Tsirelson's bound for a Bell operator with 4 + 4 observables

Hermitian operators Aᵢ on one system and Bⱼ on another all square to 1. Let E₀ be the least mean of H over all such operators and all states. Does the bound for numbers ±1 still hold?
  (a) H = A₁(B₁ + 3B₂ + B₃) + A₂(2B₁ − B₂ + 3B₃) + A₃(2B₁ − 3B₂ − B₃ − 3B₄) + A₄(2B₂ + 2B₃ + 2B₄)
  (b) H = A₁(B₁ + B₂ + B₃) + A₂(B₁ − B₂ + B₃) + A₃(B₁ + B₂ − B₃ + B₄) + A₄(B₂ − B₃ − B₄)
  (c) H = A₁(B₁ + B₂ + B₃) + A₂(B₁ − B₂ + B₃) + A₃(B₁ + B₂ + B₃ − B₄) + A₄(B₂ + B₃ + B₄)

Bounds are rounded outwards (lower ones down, upper ones up). Percentages come from the rounded numbers as printed.

(a) Write H = Σ AᵢCᵢ. With numbers ±1, the best A's give −Σ|Cᵢ|, and B₁ = 1 loses nothing. The signs of the B's give Σ|Cᵢ| = 20 for ++++, 12 for +++−, 10 for ++−+, 10 for ++−−, 10 for +−++, 16 for +−+−, 8 for +−−+, 18 for +−−−. So classically H ≥ −20.

For operators, with braces for anticommutators,
  C₁² = 11 + 3{B₁, B₂} + {B₁, B₃} + 3{B₂, B₃}
  C₂² = 14 − 2{B₁, B₂} + 6{B₁, B₃} − 3{B₂, B₃}
  C₃² = 23 − 6{B₁, B₂} − 2{B₁, B₃} − 6{B₁, B₄} + 3{B₂, B₃} + 9{B₂, B₄} + 3{B₃, B₄}
  C₄² = 12 + 4{B₂, B₃} + 4{B₂, B₄} + 4{B₃, B₄}
Weights are chosen roughly in proportion to 1/√⟨Cᵢ²⟩ at a numerical minimum of ⟨H⟩. The anticommutators cancel or fit into squares: W = 6C₁² + 6C₂² + 3C₃² + 4C₄² = 267 − 12{B₁, B₂} + 36{B₁, B₃} − 18{B₁, B₄} + 25{B₂, B₃} + 43{B₂, B₄} + 25{B₃, B₄} = 477 − [(2/11)(11B₁ + 6B₂ − 18B₃ + 9B₄)² + (1/132)(−59B₂ + 12B₃ + 49B₄)² + (1/4476)(373B₂ − 371B₄)² + (124/373)B₄²] ≤ 477. As ⟨AᵢCᵢ⟩² ≤ ⟨Cᵢ²⟩, Cauchy–Schwarz gives ⟨H⟩² ≤ (1/6 + 1/6 + 1/3 + 1/4)·477 = 1749/4, and E₀ ≥ −√1749/2 ≥ −20.9106.

In a singlet, spin components along unit vectors a and b have the mean product −a·b, so an Aᵢ along Cᵢ gives minus its length. With Pauli matrices Z and X, take B₁ = Z, B₂ = X, B₃ = (3/5)Z + (4/5)X, B₄ = X. Then
  C₁ = (8/5)Z + (19/5)X, of length √17
  C₂ = (19/5)Z + (7/5)X, of length √410/5
  C₃ = (7/5)Z − (34/5)X, of length √1205/5
  C₄ = (6/5)Z + (28/5)X, of length 2√205/5
and ⟨H⟩ ≤ −20.8425, which breaks the classical bound.

Hence −20.9106 ≤ E₀ ≤ −20.8425, a gap of 8.1% of the trial state's violation of the classical bound (20.8425 − 20 = 0.8425).

(b) The signs of the B's give Σ|Cᵢ| = 7 for ++++, 5 for +++−, 7 for ++−+, 7 for ++−−, 7 for +−++, 7 for +−+−, 5 for +−−+, 3 for +−−−. So classically H ≥ −7.

For operators,
  C₁² = 3 + {B₁, B₂} + {B₁, B₃} + {B₂, B₃}
  C₂² = 3 − {B₁, B₂} + {B₁, B₃} − {B₂, B₃}
  C₃² = 4 + {B₁, B₂} − {B₁, B₃} + {B₁, B₄} − {B₂, B₃} + {B₂, B₄} − {B₃, B₄}
  C₄² = 3 − {B₂, B₃} − {B₂, B₄} + {B₃, B₄}
Then W = 3C₁² + 2C₂² + 2C₃² + 2C₄² = 29 + 3{B₁, B₂} + 3{B₁, B₃} + 2{B₁, B₄} − 3{B₂, B₃} = 42 − [2(−B₁ + B₄)² + 3(B₁ − B₂ − B₃)²] ≤ 42. So ⟨H⟩² ≤ (1/3 + 1/2 + 1/2 + 1/2)·42 = 77, and E₀ ≥ −√77 ≥ −8.7750.

Take B₁ = Z, B₂ = X, B₃ = (3/5)Z − (4/5)X, B₄ = Z. Then
  C₁ = (8/5)Z + (1/5)X, of length √65/5
  C₂ = (8/5)Z − (9/5)X, of length √145/5
  C₃ = (7/5)Z + (9/5)X, of length √130/5
  C₄ = −(8/5)Z + (9/5)X, of length √145/5
and ⟨H⟩ ≤ −8.7094, which breaks the classical bound.

Hence −8.7750 ≤ E₀ ≤ −8.7094, a gap of 3.8% of the trial state's violation of the classical bound (8.7094 − 7 = 1.7094).

(c) The signs of the B's give Σ|Cᵢ| = 9 for ++++, 9 for +++−, 3 for ++−+, 5 for ++−−, 5 for +−++, 7 for +−+−, 5 for +−−+, 5 for +−−−. So classically H ≥ −9.

For operators,
  C₁² = 3 + {B₁, B₂} + {B₁, B₃} + {B₂, B₃}
  C₂² = 3 − {B₁, B₂} + {B₁, B₃} − {B₂, B₃}
  C₃² = 4 + {B₁, B₂} + {B₁, B₃} − {B₁, B₄} + {B₂, B₃} − {B₂, B₄} − {B₃, B₄}
  C₄² = 3 + {B₂, B₃} + {B₂, B₄} + {B₃, B₄}
Then W = 2C₁² + 4C₂² + 2C₃² + 3C₄² = 35 + 8{B₁, B₃} − 2{B₁, B₄} + 3{B₂, B₃} + {B₂, B₄} + {B₃, B₄} = 58 − [(1/3)(3B₂ − 3B₃ − B₄)² + (2/3)(3B₁ − 3B₃ + B₄)² + 2(B₁ − B₃)²] ≤ 58. So ⟨H⟩² ≤ (1/2 + 1/4 + 1/2 + 1/3)·58 = 551/6, and E₀ ≥ −9.5830.

Take B₁ = Z, B₂ = (3/5)Z + (4/5)X, B₃ = (12/13)Z + (5/13)X, B₄ = −(3/5)Z + (4/5)X. Then
  C₁ = (164/65)Z + (77/65)X, of length √1313/13
  C₂ = (86/65)Z − (27/65)X, of length 5√13/13
  C₃ = (203/65)Z + (5/13)X, of length √41834/65
  C₄ = (12/13)Z + (129/65)X, of length 3√2249/65
and ⟨H⟩ ≤ −9.5095, which breaks the classical bound.

Hence −9.5830 ≤ E₀ ≤ −9.5095, a gap of 14% of the trial state's violation of the classical bound (9.5095 − 9 = 0.5095).